Temple and Schur bounds for Cr₃Mn₂ as an open chain of 5

Sites 1, 3, 5 are Cr³⁺ (s = 3/2); sites 2, 4 are Mn²⁺ (s = 5/2). H = Σ J Sᵢ·Sⱼ over 4 bonds (model values, cm⁻¹):
J = 10 on 1–2
J = 8 on 2–3, 3–4
J = 6 on 4–5
Bound E(S), the lowest energy of total spin S, and find the ground state's spin.

Bounds are rounded outwards (lower ones down, upper ones up), and the squared elements w and the terms of Schur's sum are rounded up. Errors and differences come from the printed numbers.

With S(…) summing spins, H is H₀ = 10 S₁·S₂ + 6 S₄·S₅ + 8 S(1,2,4,5)·S₃ plus V = −8 S₁·S₃ − 8 S₃·S₅. If S(1,2), S(4,5) and S(1,2,4,5) have spins a, b and c, H₀ has Kambe's levels ε = 5 a(a+1) + 3 b(b+1) − 4 c(c+1) + 4 S(S+1) − 115. Piece by piece,
  −8 S₁·S₃ ≥ −8×(3/2)×(3/2) = −18
  −8 S₃·S₅ ≥ −8×(3/2)×(3/2) = −18
So V ≥ −18 − 18 = −36.

By Weyl, a sector's nth level is at least its nth ε − 36; ρ is this bound for n = 2. Its first Kambe state has ⟨H⟩ = η ≥ E, where each bond of V adds J × projection factors × the dot product of the groups it joins. V's squared elements w to other states follow from 6j symbols, and only nonzero ones are listed. Temple gives E ≥ η − Σw/(ρ − η) if η < ρ. The Schur complement gives E ≥ L if L < ρ and Σ w/(ε − 36 − L) ≤ η − L.

S = 1/2, 24 multiplets: (a, b, c) = (1, 1, 2) at ε = −120, (1, 2, 2) at −108, (1, 1, 1) at −104, (2, 1, 2) at −100, …
  η = −120 − 8×(−3/8)×(−9/2) − 8×(−3/8)×(−9/2) = −147, and ρ = −144.
  To (1, 2, 2) at −108: w = 8²×1701/1280 = 85.05
  To (2, 1, 2) at −100: w = 8²×1701/1280 = 85.05
  To (1, 2, 1) at −92: w = 8²×21/1280 = 1.05
  To (2, 1, 1) at −84: w = 8²×21/1280 = 1.05
  Temple: E ≥ −147 − 172.2/3 ≥ −204.40, worse than Weyl's −156.
  Schur: L = −157.4 works, as 85.05/13.4 + 85.05/21.4 + 1.05/29.4 + 1.05/37.4 ≤ 6.348 + 3.975 + 0.036 + 0.029 = 10.388 ≤ 10.4. Weyl's −156 is better.

S = 3/2, 43 multiplets: (a, b, c) = (1, 2, 3) at ε = −120, (2, 1, 3) at −112, (1, 1, 2) at −108, (1, 3, 3) at −102, …
  η = −120 − 8×(−1/4)×(−6) − 8×(1/18)×(−6) = −388/3, between −129.334 and −129.333, and ρ = −148.
  To (1, 1, 2) at −108: w = 8²×1323/800 = 105.84
  To (1, 3, 3) at −102: w = 8²×32/63 < 32.51
  To (2, 2, 3) at −100: w = 8²×63/40 = 100.8
  To (1, 2, 2) at −96: w = (−9×8 − 8)²×7/1440 < 31.12
  To (1, 3, 2) at −78: w = 8²×8/1575 < 0.3251
  To (2, 2, 2) at −76: w = 8²×63/800 = 5.04
  Temple fails, as η ≥ ρ.
  Schur: L = −152.28 works, as 105.84/8.28 + 32.51/14.28 + 100.8/16.28 + 31.12/20.28 + 0.3251/38.28 + 5.04/40.28 ≤ 12.783 + 2.277 + 6.192 + 1.535 + 0.009 + 0.126 = 22.922 ≤ 22.946.

S = 5/2, 52 multiplets: (a, b, c) = (1, 3, 4) at ε = −114, (2, 2, 4) at −112, (1, 2, 3) at −100, (2, 3, 4) at −94, …
  η = −114 − 8×(−3/16)×(−15/2) − 8×(7/32)×(−15/2) = −112.125, and ρ = −148.
  To (1, 2, 3) at −100: w = 8²×90/49 < 117.6
  To (2, 3, 4) at −94: w = 8²×1701/1024 < 106.4
  To (1, 4, 4) at −90: w = 8²×675/4096 < 10.55
  To (1, 3, 3) at −82: w = (−18×8 − 7×8)²×45/28672 < 62.78
  To (2, 3, 3) at −62: w = 8²×135/1024 = 8.4375
  To (1, 4, 3) at −58: w = 8²×225/200704 < 0.07175
  Temple fails, as η ≥ ρ.
  Schur: L = −148.01 works, as 117.6/12.01 + 106.4/18.01 + 10.55/22.01 + 62.78/30.01 + 8.4375/50.01 + 0.07175/54.01 ≤ 9.792 + 5.908 + 0.48 + 2.092 + 0.169 + 0.002 = 18.443 ≤ 35.885. Only L < ρ stops L from rising, although V doesn't couple the first state to the second.

S = 7/2, 52 multiplets: (a, b, c) = (2, 3, 5) at ε = −106, (1, 4, 5) at −102, (3, 2, 5) at −94, (1, 3, 4) at −86, …
  η = −106 − 8×(1/30)×(−9) − 8×(7/40)×(−9) = −91, and ρ = −138.
  To (1, 3, 4) at −86: w = 8²×1617/800 = 129.36
  To (2, 2, 4) at −84: w = 8²×88/45 < 125.2
  To (2, 4, 5) at −82: w = 8²×81/320 = 16.2
  To (3, 3, 5) at −76: w = 8²×144/175 < 52.67
  To (2, 3, 4) at −66: w = (−2×8 + 7×8)²×77/28800 < 4.278
  To (2, 4, 4) at −42: w = 8²×3/640 = 0.3
  To (3, 3, 4) at −36: w = 8²×8/225 < 2.276
  Temple fails, as η ≥ ρ.
  Schur: L = −138.01 works, as 129.36/16.01 + 125.2/18.01 + 16.2/20.01 + 52.67/26.01 + 4.278/36.01 + 0.3/60.01 + 2.276/66.01 ≤ 8.08 + 6.952 + 0.81 + 2.025 + 0.119 + 0.005 + 0.035 = 18.026 ≤ 47.01. Only L < ρ stops L from rising, although V doesn't couple the first state to the second.

Diagonalization certifies −151.4647 ≤ E(1/2) ≤ −151.4646. Errors from that upper end, relative to η − E ≈ −147 + 151.4646 = 4.4646, with Schur and Ritz keeping the lowest Kambe states exactly:
  Weyl: ≥ −156 (102%)
  Temple: ≥ −204.40 (1186%)
  1 state: ≥ −157.4 (133%), ≤ −147 (100%)
  2 states: ≥ −154.31 (64%), ≤ −149.17 (51%)
  3 states: ≥ −154.18 (61%), ≤ −149.25 (50%)
  5 states: ≥ −152.55 (24%), ≤ −150.82 (14%)
  9 states: ≥ −151.524 (1.3%), ≤ −151.402 (1.4%)
  16 states: ≥ −151.4648 (<0.01%), ≤ −151.4646 (<0.01%)
Second-order perturbation theory, −147 − 85.05/12 − 85.05/20 − 1.05/28 − 1.05/36 ≈ −158.41, is too low by 156% of η − E.

For other spins Weyl gives E(9/2) ≥ −130 from (2, 4, 6), E(11/2) ≥ −112 from (3, 4, 7), E(13/2) ≥ −84 from (4, 4, 8), and no less for the rest. That leaves S = 1/2 and 3/2 open. With every sector diagonalized, E(1/2) ≤ −151.4646 and any other spin has E ≥ −144.115, so 1/2 is lowest, by at least 7.3496 cm⁻¹.